Sum-rule bounds on the polarizability of H₂GeS

H₂GeS is planar (yz), with Ge–S in that order along the twofold axis z. It has Ge–H = 1.55 Å, Ge–S = 2.04 Å and ∠HGeS = 124°. Ĥ is the Coulomb Hamiltonian of 8 electrons (42 more are frozen) in 8 orbitals: 5b₂² 13a₁² 5b₁² 6b₂² of Hartree–Fock (RHF) in aug-cc-pVDZ, and the 4 virtual combinations spanning their coupled response to an electric field along y. Its rounded integrals define a finite-basis problem, not the continuum one. Energies are in Eh, with totals counted from E(RHF) = −2474.029 Eh. The Fock levels are 5b₂ −0.523 (54% on H), 13a₁ −0.456 (60% on S), 5b₁ −0.365 (75% on S), 6b₂ −0.352 (90% on S), v₁ 0.127, v₂ 0.192, v₃ 0.201 and v₄ 0.235. Percentages are uncertified weights of orbitals on sets of like atoms and, below, of vectors in excitations i → a of the RHF determinant (only the largest are listed).

ψ is the lowest of 480 ¹A₁ states (in C₂v). An excited state n, at ω above it, has strength s = |⟨n|Y|ψ⟩|², where Y sums the electrons' coordinates. Bound α_yy = 2Σs/ω in atomic units, from the sums m_k = Σsωᵏ, which are expectation values in ψ, and a sharp floor under ω. Bounds are rounded outwards. Widths are taken from the printed bounds; other table entries, intermediate steps and diagnostics use unrounded values.

Y takes ψ into 444 excited ¹B₂ states, as 36% 5b₂ → v₁, 28% 6b₂ → v₂ and 18% 5b₁ → v₄. The lowest (88% 6b₂ → v₁) has ω ≥ Δ = 0.294. Both ψ and Δ come from an untimed diagonalization, and are then verified. The sums are m₀ = 9.68279, m₁ = 4.31827, m₂ = 1.96069 and m₃ = 0.908124. Putting every ω at Δ gives Unsöld's α_yy ≤ 2m₀/Δ = 19.366/0.294 ≈ 65.9. The mean is a₁ = m₁/m₀ = 0.44597, so by convexity α_yy ≥ 19.366/0.44597 ≈ 43.4. With the variance b₁² = m₂/m₀ − a₁² ≈ 0.00360, the worst case is a 2×2 matrix with elements a₁, b₁ and a* that has one level at Δ. That needs a* = 0.294 + 0.00360/(0.44597 − 0.294) ≈ 0.3177, so α_yy ≤ 19.366/(0.44597 − 0.00360/0.3177) ≈ 44.6. From m₃ the true element is a₂ ≈ 0.5212, and 19.366/(0.44597 − 0.00360/0.5212) ≈ 44.10 is a lower bound again. In general the sums through m_2k fix k Lanczos steps, and α_yy = 2m₀/(a₁ − b₁²/(a₂ − b₂²/…)). As the derivatives of 1/ω alternate in sign, this is too low when cut off after a_k (Gauss), and too high when closed by the a* that puts a pole at Δ (Radau):
k | a_k | b_k | a* | α_yy ≥ | ≤ | width/middle
1 | 0.4460 | 0.05999 | 0.3177 | 43.4 | 44.6 | 2.7%
2 | 0.5212 | 0.2878 | 0.7009 | 44.10 | 44.32 | 0.50%
3 | 1.063 | 0.3696 | 0.6711 | 44.228 | 44.264 | 0.081%
4 | 1.199 | 0.3677 | 0.5501 | 44.2459 | 44.2514 | 0.012%

The 4 steps take 1 ms. At k = 2, Gauss puts the rounded strengths 7.414 at 0.413 and 2.269 at 0.554, and Radau 0.911 at 0.294, 8.716 at 0.459 and 0.056 at 0.915. The uncertified spectrum's main lines are 1.33 at 0.328 (84% 6b₂ → v₂), 1.16 at 0.421 (73% 5b₂ → v₁) and 6.65 at 0.471 (61% 13a₁ → v₃). Radau's pole at Δ gives 14% of its bound, but the real level only 0.013% of α_yy. The upper side has 30% of the unrounded slack. The oscillator strengths sum to 2m₁ = 8.64, against 8 active electrons, and Kirkwood's continuum formula 4m₀²/8 = 46.88 is no lower bound here: it exceeds the upper one.

For comparison, coupled Hartree–Fock with all electrons and all of aug-cc-pVDZ gives α_yy = 46.7 (uncertified). At a frequency ν < 0.294, 2/ω becomes 1/(ω − ν) + 1/(ω + ν). At k = 4, the ν² coefficient of α_yy lies in [246.42, 247.26], and α_yy(ν) in:
ν | k = 1 | k = 2 | k = 4
0.088 | [45.1, 46.8] | [46.02, 46.38] | [46.250, 46.265]
0.18 | [51.8, 56.1] | [53.5, 55.0] | [54.28, 54.43]
0.26 | [65.7, 92.2] | [70.0, 84.6] | [74.5, 78.4]

Changing Ge–S from 2.04 Å, with new orbitals:
Ge–S | Δ | m₀ | a₁ | b₁ | α_yy at k = 1 | at k = 4
1.80 Å | 0.303 | 9.468 | 0.4607 | 0.0599 | [41.0, 42.2] | [41.8142, 41.8188]
2.40 Å | 0.272 | 9.820 | 0.4236 | 0.0697 | [46.3, 48.2] | [47.8618, 47.8685]
2.80 Å | 0.195 | 9.536 | 0.4072 | 0.0924 | [46.8, 51.5] | [50.680, 50.721]
3.30 Å | 0.107 | 9.052 | 0.4062 | 0.108 | [44.5, 55.6] | [52.20, 52.48]

So α_yy rises at each step from 1.80 Å to 3.30 Å.